Magnetization steps of spins 1 on a sawtooth chain of 5 triangles

All 11 sites have spin s = 1. H = Σ J Sᵢ·Sⱼ over 15 bonds:
J = 1 on 1–2, 1–3, 2–3, 3–4, 3–5, 4–5, 5–6, 5–7, 6–7, 7–8, 7–9, 8–9, 9–10, 9–11, 10–11
Bound the lowest energy E(S) of each total spin. With M the total Sᶻ, which M are provably the ground state's in H − hM?

Bounds on E(S) are rounded outwards (lower ones down, upper ones up), and the largest ε is rounded up. Gaps, steps and percentages come from the printed numbers.

The polarized state has E(11) = 15×1 = 15. A magnon Σ uᵢS⁻ᵢ lowers this by ε if εuᵢ = Σⱼ J sⱼ(uᵢ − uⱼ). Here Σⱼ J sⱼ is 2 on {1,2,4,6,8,10,11} and 4 on {3,5,7,9}, which leads to ε(ε − 3)²(ε⁴ − 12ε³ + 44ε² − 48ε + 9)(ε⁴ − 12ε³ + 48ε² − 72ε + 33) = 0. The largest ε is the top root of ε⁴ − 12ε³ + 44ε² − 48ε + 9, just under 5.7651. With each spin split into 2s spins 1/2, magnons are bosons whose hard cores and SᶻSᶻ repulsion (J > 0) only raise the energy, so E(11 − k) ≥ 15 − 5.7651k, and ε is the saturation field.

For S = 6, split H − 3M into solvable pieces, whose minima add up to a lower bound. S(A) sums the spins on the sites A. M′ is a piece's own M:
  0.5 S(1,2,3)² − 2M′ is least at spin 1: 0.5×2 − 2×1 = −1; likewise S(9,10,11)²
  0.5 S(3,4,5)² − M′ is least at spin 0: 0.5×0 − 1×0 = 0; likewise S(7,8,9)²
  0.5 S(5,6,7)² − 2M′ is least at spin 1: 0.5×2 − 2×1 = −1
The pieces' fields total 2 on 1, 2, 6, 10, 11; 2 + 1 = 3 on 3, 5, 7, 9; 1 on 4, 8. The field missing on single spins costs at most 5×1×1 + 2×2×1 = 9. Subtract the squares' s(s+1) terms, 15. The sum is −2×1 − 1 − 9 − 15 = −27, so at M = S, E(S) ≥ −27 + 3S.

A moment bound minimizes ⟨H⟩ requiring only ⟨O†O⟩ ≥ 0 for spin polynomials O of a given degree (at degree 3, scalars and vectors on connected sites), and that S² acts as S(S+1) in the moments used. From degree 2 it also uses two facts about a sector's lowest state: ⟨[H, Sᵢ·Sⱼ×Sₖ]⟩ = 0, and ⟨[O, [H, O]]⟩ ≥ 0 for O = Σ c Sᵢ·Sⱼ. At S = 6 the sizes are 21 (<0.1 s), 442 (0.4 s) and 1285 (2 s) moments. Certified bounds on E(S), with the pieces retuned for each S:
S | multiplets | magnons ≥ | pieces ≥ | degree 1 ≥ | degree 2 ≥ | degree 3 ≥ | trial ≤
10 | 10 | 9.234 | 9.000 | −1.523 | 9.079 | 9.234 | 9.235
9 | 55 | 3.469 | 3.000 | −5.599 | 3.932 | 4.120 | 4.137
8 | 209 | −2.296 | −2.000 | −8.844 | −0.539 | −0.288 | −0.244
7 | 605 | −8.061 | −6.000 | −11.134 | −4.363 | −4.148 | −4.110
6 | 1397 | −13.826 | −9.000 | −12.633 | −7.295 | −7.095 | −7.045
5 | 2640 | −19.591 | −12.000 | −13.762 | −9.245 | −8.956 | −8.852
4 | 4125 | −25.356 | −13.000 | −14.529 | −10.639 | −10.254 | −10.003
3 | 5313 | −31.121 | −14.000 | −14.931 | −11.648 | −11.274 | −11.074
2 | 5500 | −36.886 | −15.000 | −15.001 | −12.289 | −11.971 | −11.868
1 | 4213 | −42.651 | −15.000 | −15.001 | −12.543 | −12.177 | −12.097
0 | 1585 | −48.417 | −15.000 | −15.001 | −12.525 | −12.183 | −12.125

Relative to the spectrum's width, about 15 + 12.125 = 27.125, the worst gaps to the trial energies are 134% for magnons (at S = 0), 12% for pieces (at S = 5), 40% for degree 1 (at S = 10), 2.3% for degree 2 (at S = 4) and 0.93% for degree 3 (at S = 4).

M = S is lowest wherever its trial energy − hS is below the lower bound − hS′ of every other spin S′. That proves these steps below saturation:
  M = 1 between h = −12.097 + 12.183 = 0.086 and −11.971 + 12.097 = 0.126
  M = 2 between h = −11.868 + 12.177 = 0.309 and −11.274 + 11.868 = 0.594
  M = 5 between h = −8.852 + 10.254 = 1.402 and −7.095 + 8.852 = 1.757
  M = 6 between h = −7.045 + 8.956 = 1.911 and −4.148 + 7.045 = 2.897
  M = 7 between h = −4.11 + 7.095 = 2.985 and −0.288 + 4.11 = 3.822
  M = 8 between h = −0.244 + 4.148 = 3.904 and 4.12 + 0.244 = 4.364
  M = 9 between h = 4.137 + 0.288 = 4.425 and 9.234 − 4.137 = 5.097
  M = 10 between h = 9.235 − 4.12 = 5.115 and 15 − 9.235 = 5.765
The widest of these, at 6/11 of the full M, spans 17% of the saturation field. The table leaves M = 0, 3 and 4 undecided.